Extinction rate of a population with one-way infection, gap filling and erosion

Each site of an infinite chain is empty (0) or holds a particle (1). Strings of adjacent sites change as follows:
1 → 0 at rate 1
10 → 11 at rate 0.5
101 → 111 at rate 0.5
10 → 00 and 01 → 00 at rate 0.5 each
Bound the gap α above the empty state: the supremum of the rates at which the mean particle number decays exponentially from every finite start.

Bounds are rounded outwards (lower ones down, upper ones up). Percentages come from the printed bounds.

Let [w] count the occurrences of a pattern w, with * for any site, and let a prime denote the expected rate of change. Empty sites can be eliminated, as in [10] = [1] − [11]. Then
[1]′ = −1.5[1] + 0.5[11] + 0.5[1*1] − 0.5[111]
[11]′ = 0.5[1] − 3.5[11] + 1.5[1*1] − 0.5[111]
[1*1]′ = 0.5[11] − 4[1*1] + 0.5[111] + 0.5[1**1] + [1*11] + 0.5[11*1] − [1111]
[111]′ = 0.5[11] + [1*1] − 5.5[111] + [1*11] + 0.5[11*1] − 0.5[1111]

Lower bounds. These equations need not close. It is enough to find a combination F, at least a multiple of the particle number, with F′ ≤ −γF in every finite configuration; then α ≥ γ.
- F = [1] has F′ = −1.5[1] + 0.5[11] + 0.5[1*1] − 0.5[111]. On the configurations 1, 11, 101, 111, 1001, 1011, 1101, 1111, −F′/F is 1.50, 1.25, 1.25, 1.17, 1.50, 1.17, 1.17, 1.13. In general −F′ − F = 0.5[001] ≥ 0, so α ≥ 1.
- F = 12[1] + 3[11] + 4[1*1] − 2[111] = 12[1] + 3[11] + 4[101] + 2[111] has F′ = −16.5[1] − 3.5[11] − 7.5[1*1] + 5.5[111] + 2[1**1] + 2[1*11] + [11*1] − 3[1111]. On the configurations 1, 11, 101, 111, 1001, 1011, 1101, 1111, −F′/F is 1.38, 1.35, 1.45, 1.33, 1.29, 1.31, 1.34, 1.29. In general −F′ − 1.17F = 0.11[1] + 0.35[01] + 0.16[101] + 2[0001] + 2.34[0011] + 3[0101] + 2[0111] + 1.66[1010] ≥ 0, so α ≥ 1.17.

Upper bounds. Ending the process once its particles span more than 3 sites only speeds the decay. The shapes 1, 11, 101, 111 then have the generator G = [[−2.5,0.5,0,0], [3,−3.5,0,0.5], [4,0,−5.5,1], [0,3,1,−4.5]]. The vector f = (10, 21, 16, 26) has −Gf = (14.5, 30.5, 22, 38) ≤ 1.47f, so α ≤ 1.47. Widths 2, 4, 6, 9, 12 with f optimized give 1.68, 1.385, 1.3600, 1.35840, 1.35838 (the last in 4 s).

An F with F′ ≥ −γF likewise gives α ≤ γ. Linear programs over the patterns up to each length, verified in integers, give:
length | α ≥ | α ≤ | seconds
1 | 1.00 | 1.50 | 0.2
2 | 1.00 | 1.382 | 0.2
3 | 1.19 | 1.3616 | 0.2
4 | 1.304 | 1.35869 | 0.2
5 | 1.345 | 1.35841 | 0.3
6 | 1.3553 | 1.35838 | 0.7
8 | 1.35822 | 1.35838 | 18

So 1.35822 ≤ α ≤ 1.35838, a width of 0.012% of the upper bound. Counts of single sites reach 74% of the upper bound.